Ground-state bootstrap of an anharmonic well in a magnetic field

A spinless particle of unit mass and charge moves in ℝ³, with ħ = 1, in a uniform field B = 4 along z. H = ½(p − A)² + V, with A = ½B(−y, x, 0) and
  V = −2(x² + y² + z²) + (x² + y² + z²)² + 0.25(x²y² + x²z² + y²z²).
Bound the ground energy E₀ on both sides.

Bounds, including those on V and trial energies, are rounded outwards (lower ones down, upper ones up). Widths, growth factors and percentages come from the printed numbers, and keep two significant digits.

Expanded,
  H = 0.5p_x² + 0.5p_y² + 0.5p_z² − 2xp_y + 2yp_x + x⁴ + 2.25x²y² + 2.25x²z² + y⁴ + 2.25y²z² + z⁴ − 2z².
Means are averaged over the symmetries z → −z; (x, y) → (−x, −y); y → −y with complex conjugation; (x, y) → (y, −x). The equations of motion are
  i[H, x] = p_x + 2y
  i[H, y] = p_y − 2x
  i[H, z] = p_z
  i[H, p_x] = 2p_y − 4x³ − 4.5xy² − 4.5xz²
  i[H, p_y] = −2p_x − 4.5x²y − 4y³ − 4.5yz²
  i[H, p_z] = −4.5x²z − 4.5y²z − 4z³ + 4z
and stationarity gives
  O = xp_x: ⟨p_x²⟩ + 2⟨xp_y⟩ + 2⟨yp_x⟩ − 4⟨x⁴⟩ − 4.5⟨x²y²⟩ − 4.5⟨x²z²⟩ = 0
  O = yp_y: ⟨p_y²⟩ − 2⟨xp_y⟩ − 2⟨yp_x⟩ − 4.5⟨x²y²⟩ − 4⟨y⁴⟩ − 4.5⟨y²z²⟩ = 0
  O = zp_z: ⟨p_z²⟩ − 4.5⟨x²z²⟩ − 4.5⟨y²z²⟩ − 4⟨z⁴⟩ + 4⟨z²⟩ = 0
No operator lowers the ground energy, so ⟨O†[H, O]⟩ ≥ 0:
  O = x − iy: −⟨xp_y⟩ + ⟨yp_x⟩ + 2⟨x²⟩ + 2⟨y²⟩ + 1 ≥ 0
  O = p_x + ip_y: −2⟨p_x²⟩ − 2⟨p_y²⟩ + 4⟨x³p_y⟩ − 4.5⟨x²yp_x⟩ + 4.5⟨xy²p_y⟩ + 4.5⟨xz²p_y⟩ − 4⟨y³p_x⟩ − 4.5⟨yz²p_x⟩ + 8.25⟨x²⟩ + 8.25⟨y²⟩ + 4.5⟨z²⟩ ≥ 0
  O = p_x − ip_y: 2⟨p_x²⟩ + 2⟨p_y²⟩ − 4⟨x³p_y⟩ + 4.5⟨x²yp_x⟩ − 4.5⟨xy²p_y⟩ − 4.5⟨xz²p_y⟩ + 4⟨y³p_x⟩ + 4.5⟨yz²p_x⟩ + 8.25⟨x²⟩ + 8.25⟨y²⟩ + 4.5⟨z²⟩ ≥ 0
  O = p_x − ix: −⟨p_x²⟩ + 2⟨xp_y⟩ − 2⟨yp_x⟩ − 4⟨x⁴⟩ − 4.5⟨x²y²⟩ − 4.5⟨x²z²⟩ + 6⟨x²⟩ + 2.25⟨y²⟩ + 2.25⟨z²⟩ + 0.5 ≥ 0
  O = p_z − iz: −⟨p_z²⟩ − 4.5⟨x²z²⟩ − 4.5⟨y²z²⟩ − 4⟨z⁴⟩ + 2.25⟨x²⟩ + 2.25⟨y²⟩ + 10⟨z²⟩ − 1.5 ≥ 0
Products of x and p are Weyl-ordered.

The lowest Landau level and V ≥ −1.001, which a sum of squares proves, give E₀ ≥ 0.999. With mixed moments, H equals 1.16 + 0.2662x²y² + 0.2605x²z² + 0.2605y²z² + Σ v†Gv, where the positive pivots of G's Gaussian elimination show that it is a sum of squares:
  v = (z², y², x², 1), G = [1, 0.99475, 0.99475, −1.14135; 0.99475, 1, 0.9919, −1.1385; 0.99475, 0.9919, 1, −1.1385; −1.14135, −1.1385, −1.1385, 1.3441], pivots ≈ 1.0, 0.010, 0.0099, 0.040
    v†Gv = x⁴ + 1.9838x²y² + 1.9895x²z² + y⁴ + 1.9895y²z² + z⁴ − 2.277x² − 2.277y² − 2.2827z² + 1.3441
  v = (p_y, ip_x, iy, x), G = [0.5, −0.4686, −1.065, −1; −0.4686, 0.5, 1, 1.065; −1.065, 1, 2.277, 2.134; −1, 1.065, 2.134, 2.277], pivots ≈ 0.50, 0.061, 0.0085, 0.0085
    v†Gv = 0.5p_x² + 0.5p_y² − 2xp_y + 2yp_x + 2.277x² + 2.277y² − 2.13
  v = (ip_z, z), G = [0.5, 0.3741; 0.3741, 0.2827], pivots ≈ 0.50, 0.0028
    v†Gv = 0.5p_z² + 0.2827z² − 0.3741
So E₀ ≥ 1.16.

By themselves, squares O†O with O above weight 2 add nothing, since their leading terms can't cancel. They count in the rows that impose both ⟨O†O⟩ ≥ 0 and ⟨O†[H, O]⟩ ≥ 0. The weights are 1 for x, y and z and 2 for each momentum. The table has the least and greatest ⟨H⟩ that the constraints allow, for all O up to a weight, from exactly checked semidefinite duals. The width between them is relative to E₀ − min V ≈ 2.84.

constraints | free moments | lower | upper | width | seconds
squares only | 9 | 1.20 | none | — | 0.04
both, weight 2 | 9 | 1.20 | 2.27 | 0.38 | 0.08
both, weight 3 | 22 | 1.823 | 2.01 | 0.066 | 0.2
both, weight 4 | 44 | 1.835666 | 1.8380 | 8.2×10⁻⁴ | 0.8
both, weight 5 | 83 | 1.83573975 | 1.8357450 | 1.8×10⁻⁶ | 5
both, weight 6 | 142 | 1.83574022 | 1.83574025 | 1.1×10⁻⁸ | 47

A trial state with 24 oscillator states a mode gives E₀ ≤ 1.83574023. With constraints left out at weight 4, each bound's distance from the opposite end of the best interval, [1.83574022, 1.83574023], grows by the factor in brackets:

restriction | lower | upper
momenta appear in no product | 1.68 (×2100) | 2.24 (×180)
no product of two momenta | 1.83498 (×10) | 1.856 (×9.0)
no O above weight 2 mixes variables | 1.69 (×2000) | 2.13 (×130)
⟨O†[H, O]⟩ ≥ 0 only to weight 3, stationarity kept | 1.823 (×170) | 2.01 (×77)
⟨O†O⟩ only to weight 3 | 1.8308 (×67) | 1.902 (×29)

With ⟨H⟩ at most the trial state's energy, the constraints bound other means, beside uncertified values.

mean of | certified at weight 4 | an optimum with squares only
L = xp_y − yp_x | [0.00009, 0.00077] | 0 within 10⁻⁴
x² + y² | [0.44730, 0.44773] | 0.47
(x² + y²)² | [0.37877, 0.37936] | 0.53

The trial states (x + iy)ᵐ exp(−(x² + y²)/4v − z²/1.24) have energies
  m = 0: 0.25/v + 22173/310000 + 1.395v + 8.25v² ≤ 1.915 at v = 0.22
  m = 1: 0.5/v − 597827/310000 + 2.79v + 24.75v² ≤ 2.120 at v = 0.2
At B = 0, weight 4 and a trial state put the ground energy in [0.74024, 0.74040], so the diamagnetic shift is in [1.095340, 1.095501]. Keeping the zero-field state adds B²⟨x² + y²⟩/8 ≈ 1.372, which is 25% above the shift's upper bound. In other fields, at weight 4:

B | E₀ | ⟨xp_y − yp_x⟩
2 | [1.0614, 1.0662] | [−0.0003, 0.0035]
6 | [2.7831, 2.7868] | [0.0001, 0.0039]
8 | [3.756, 3.792] | [0.1, 1.3]